The fourth gap of the optical superlattice −cos 6x + 1.5 cos 8x

An atom on the infinite line has H = −d²/dx² + V with V = −cos 6x + 1.5 cos 8x, of period π, in recoil units. Bound the gap between bands 4 and 5.

Bounds are rounded outwards (lower ones down, upper ones up). Percentages, and bounds on the gap for this V, come from the printed numbers.

V is even, so by Floquet theory gap n lies between the levels aₙ and bₙ that grow out of cos nx and sin nx. Here they are a₄ and b₄, of period π. Subdividing the period proves V ≥ v = −2.29, against −2.5 from the amplitudes alone.

a₄ is the third level among 1, cos 2x, cos 4x, …, where
V × 1 = −cos 6x + 1.5 cos 8x
V cos 2x = −0.5 cos 4x + 0.75 cos 6x − 0.5 cos 8x + 0.75 cos 10x
V cos 4x = −0.5 cos 2x + 0.75 cos 4x − 0.5 cos 10x + 0.75 cos 12x
Twice the mean of f(H − E)g, for f and g up to cos 4x, is the matrix

  [−2E, 0, 0]
  [0, 4 − E, −0.5]
  [0, −0.5, 16.75 − E]

At E = 16.77 its pivots in Gaussian elimination (exact in sign) are −33.5, −12.8 and −0.000423. As three are negative, min–max gives a₄ < 16.77. On the omitted waves H − E ≥ q² + v − E, where q ≥ 6 is the wave number. So the Schur complement is at least the matrix minus Σ uuᵀ/(q² + v − E), with u each wave's column of couplings. For the lower bound take E = 16.761:

omitted | u | denominator
cos 6x | (−1, 0.75, 0) | 36 − 2.29 − 16.761 = 16.949
cos 8x | (1.5, −0.5, 0) | 64 − 2.29 − 16.761 = 44.949
cos 10x | (0, 0.75, −0.5) | 100 − 2.29 − 16.761 = 80.949
cos 12x | (0, 0, 0.75) | 144 − 2.29 − 16.761 = 124.949

The entries that change are
(1, 1): −33.522 − 1/16.949 − 2.25/44.949 ≈ −33.63106
(1, 2): 0 + 0.75/16.949 + 0.75/44.949 ≈ 0.06094
(2, 2): −12.761 − 0.5625/16.949 − 0.25/44.949 − 0.5625/80.949 ≈ −12.80670
(2, 3): −0.5 + 0.375/80.949 ≈ −0.49537
(3, 3): −0.011 − 0.25/80.949 − 0.5625/124.949 ≈ −0.01859

The pivots become −33.6, −12.8 and 0.000571. As only two are negative, a₄ ≥ 16.761.

b₄ is the second level among sin 2x, sin 4x, sin 6x, …, where
V sin 2x = 0.5 sin 4x − 0.75 sin 6x − 0.5 sin 8x + 0.75 sin 10x
V sin 4x = 0.5 sin 2x − 0.75 sin 4x − 0.5 sin 10x + 0.75 sin 12x
V sin 6x = −0.75 sin 2x − 0.5 sin 12x + 0.75 sin 14x
Up to sin 6x the matrix is

  [4 − E, 0.5, −0.75]
  [0.5, 15.25 − E, 0]
  [−0.75, 0, 36 − E]

At E = 15.273 its pivots are −11.3, −0.000823 and 22.1. As two are negative, b₄ < 15.273. For the lower bound take E = 15.265:

omitted | u | denominator
sin 8x | (−0.5, 0, 0) | 64 − 2.29 − 15.265 = 46.445
sin 10x | (0.75, −0.5, 0) | 100 − 2.29 − 15.265 = 82.445
sin 12x | (0, 0.75, −0.5) | 144 − 2.29 − 15.265 = 126.445
sin 14x | (0, 0, 0.75) | 196 − 2.29 − 15.265 = 178.445

The entries that change are
(1, 1): −11.265 − 0.25/46.445 − 0.5625/82.445 ≈ −11.2772054
(1, 2): 0.5 + 0.375/82.445 ≈ 0.5045485
(2, 2): −0.015 − 0.25/82.445 − 0.5625/126.445 ≈ −0.0224809
(2, 3): 0 + 0.375/126.445 ≈ 0.0029657
(3, 3): 20.735 − 0.25/126.445 − 0.5625/178.445 ≈ 20.7298706

The pivots become −11.3, 9.29×10⁻⁵ and 10.7. As only one is negative, b₄ ≥ 15.265.

So 1.488 ≤ a₄ − b₄ ≤ 1.505. With other numbers of waves in each sector:

waves | b₄ | a₄ | uncertainty/gap | time
3 | [15.2650, 15.2722] | [16.7615, 16.7696] | 1.0% | 3 ms
4 | [15.2650, 15.2722] | [16.7615, 16.7696] | 1.0% | 3 ms
5 | [15.2651, 15.2696] | [16.7615, 16.7696] | 0.84% | 2 ms
6 | [15.26519803, 15.26519828] | [16.7616, 16.7662] | 0.31% | 2 ms
7 | [15.26519803, 15.26519828] | [16.76176028, 16.76176059] | 3.7×10⁻⁵% | 2 ms

The gap therefore lies in [1.49656200, 1.49656256].

Perturbatively, a₄ − b₄ is about twice the amplitude for scattering from wave number −4 to 4. Keeping only forward steps:
−4 → 4: 0.75
Twice that is about 1.50, which is 1.00 times the true value.

Changing one amplitude:

amplitude of cos 8x | a₄ − b₄
−1.5 | [−1.50, −1.49]
0 | 0, as the period shortens
0.75 | [0.748, 0.749]
1.5 | [1.49, 1.50]
3 | [2.99, 3.00]
4.5 | [4.48, 4.49]